Pairing of 49 active electrons in shells of a spherical metal cluster: quasi-spin bounds

Above three frozen levels, the model keeps six levels (2s, 1f, 2p, 1g, 2d, 1h) at ε = 0, 1, 2.1, 2.8, 4.4, 4.9 (in model units), with room for 1, 7, 3, 9, 5, 11 time-reversed pairs. Of the 49 electrons, one in 1h stays unpaired (seniority 1), and its fixed energy 4.9 is left out. With p_j pairs in level j, and S₊ = Σ S_j₊ creating a pair in any state,
H = 2 p₂ + 4.2 p₃ + 5.6 p₄ + 8.8 p₅ + 9.8 p₆ − G S₊S₋, G = 0.15.
Bound the lowest energy E in this sector.

Bounds are rounded outwards (lower ones down, upper ones up), and the terms that go into them to the safe side. Gaps come from the printed numbers, unless stated otherwise.

Blocking leaves Ω = 1, 7, 3, 9, 5, 10 places for 24 pairs. The levels are quasi-spins 1/2, 7/2, 3/2, 9/2, 5/2, 5, with S_j₊S_j₋ = p_j(Ω_j − p_j + 1). The Fermi sea p = (1, 7, 3, 9, 4, 0) gives E ≤ 112.2 − 0.15·(1·1 + 7·1 + 3·1 + 9·1 + 4·2) = 108. The total quasi-spin is ≤ 35/2, so its Casimir gives S₊S₋ ≤ 24·12 = 288 and E ≥ 112.2 − 0.15·288 = 69. The state φ that attains 288 fills each level to 24/35, and has energy (24/35)·219 − 43.2 ≤ 106.98.

Schur complement. The state φ draws 24 of 35 places without replacement, so its energy variance is (24·11/34)·[1710.76/35 − (219/35)²] ≤ 75.528. Orthogonal to φ the quasi-spin is ≤ 33/2, so S₊S₋ ≤ 23·11 and H ≥ 112.2 − 0.15·253 = 74.25. With φ's energy rounded down, the lower root of (106.971 − E)(74.25 − E) = 75.528 gives E ≥ 72.08.

Pair vibrations (RPA). Close the lowest four levels, with 20 pairs and energy 77. Let b = S_j₋/√Ω_j above and S_j₊/√Ω_j below. Then b†b is at most the number of excitations and [b, b†] ≤ 1, so Bogoliubov's sum of squares for true bosons, if stable, still bounds H from below. Give the bosons the coupling 0.062, and bound the other 0.088 of G by the Casimir. The modes solve
1/z + 7/(z − 2) + 3/(z − 4.2) + 9/(z − 5.6) + 5/(8.8 − z) + 10/(9.8 − z) = 1/0.062.
At z = 7.773 the left side is at most 0.129 + 1.213 + 0.840 + 4.142 + 4.869 + 4.934 < 1/0.062, so this chemical potential is stable, and the roots below that are ≤ 0.049, 2.389, 4.374 and 6.793. Their shifts from the closed levels give the zero-point energy, and the four extra pairs count at the chemical potential, so E ≥ 77 + 4·7.773 − (0.049 − 0) − (2.389 − 2) − (4.374 − 4.2) − (6.793 − 5.6) − 0.088·288 ≥ 80.94.

Two-level pieces. Write H as a sum of five pieces, each with one step of the spectrum and a share of G, so that E is at least the sum of their minima. With q pairs above level k, a piece is tridiagonal in q, for two quasi-spins that Perron–Frobenius makes maximal.
k | piece | quasi-spins | q | lowest ≥
1 | 2 q − 0.0015 S₊S₋ | 1/2, 17 | 23 to 24 | 45.584
2 | 2.2 q − 0.0135 S₊S₋ | 4, 27/2 | 16 to 24 | 32.376
3 | 1.4 q − 0.0195 S₊S₋ | 11/2, 12 | 13 to 24 | 14.459
4 | 3.2 q − 0.087 S₊S₋ | 10, 15/2 | 4 to 15 | 1.353
5 | 1 q − 0.0285 S₊S₋ | 25/2, 5 | 0 to 10 | −3.145
Piece 1 has diagonal (45.5845, 47.604) and off-diagonal −0.0015·(√264). Shifted by −45.584, its pivots are 0.000500, 0.83 > 0.
Summing all five, E ≥ 90.62.

Barta. No off-diagonal element of H is positive, so E is at least the least local energy Hψ/ψ of any ψ > 0. With the amplitude Π x_j^p_j on each placement of the 24 pairs, Hψ/ψ = Σ 2ε_j p_j − G[24 + (Σ p_j/x_j)(Σ (Ω_j − p_j) x_j)]. For x = 1, 0.849, 0.665, 0.568, 0.324, 0.242, the five lowest of the 1,579 fillings p and the highest are
(1, 7, 3, 9, 4, 0): 112.2 − 0.15·(24 + 41.948·2.744) ≥ 91.33
(1, 7, 3, 9, 0, 4): 116.2 − 0.15·(24 + 46.131·3.072) ≥ 91.34
(1, 7, 1, 0, 5, 10): 160.2 − 0.15·(24 + 67.504·6.442) ≥ 91.37
(1, 7, 3, 9, 3, 1): 113.2 − 0.15·(24 + 42.993·2.826) ≥ 91.37
(1, 7, 3, 9, 1, 3): 115.2 − 0.15·(24 + 45.085·2.99) ≥ 91.37
(0, 3, 3, 9, 5, 4): 152.2 − 0.15·(24 + 55.851·5.848) ≥ 99.60
So E ≥ 91.33.

The projected BCS state (S₁₊ + 0.81 S₂₊ + 0.6 S₃₊ + 0.47 S₄₊ + 0.24 S₅₊ + 0.19 S₆₊)²⁴|blocked⟩/24! has a squared norm of about 5.33×10⁻¹⁰, the t²⁴ coefficient of (1 + t) (1 + 0.6561 t)⁷ (1 + 0.36 t)³ (1 + 0.2209 t)⁹ (1 + 0.0576 t)⁵ (1 + 0.0361 t)¹⁰. It has ⟨p⟩ ≈ 0.953, 6.51, 2.63, 7.32, 2.60, 3.99 and, from unrounded values, Σ 2ε_j⟨p_j⟩ ≤ 127.0179 and ⟨S₊S₋⟩ ≥ 218.6645, so E ≤ 127.0179 − 0.15·218.6645 ≤ 94.219. Barta's least and greatest local energies Hψ/ψ for a converged ψ > 0 (1,579 components, 60 ms) give 94.199 ≤ E ≤ 94.200, with ⟨p⟩ ≈ 0.954, 6.52, 2.64, 7.38, 2.58, 3.93. That upper bound is a gain of 13.8 on the sea, of which this projected state misses 0.14%.

The column G = 0.15 gives the gap from each lower bound above to 94.200, as a share of that gain. The other two use their own gains, and retuned, unrounded bounds.
method | G = 0.0375 | G = 0.15 | G = 0.6 | time
Casimir | 2399% | 183% | 28% | <1 ms
Schur | 2564% | 160% | 14% | <1 ms
bosons | 215% | 96% | 19% | 0.2 s
two-level pieces | 318% | 26% | 1.5% | 0.3 s
Barta | 224% | 21% | 1.0% | 70 ms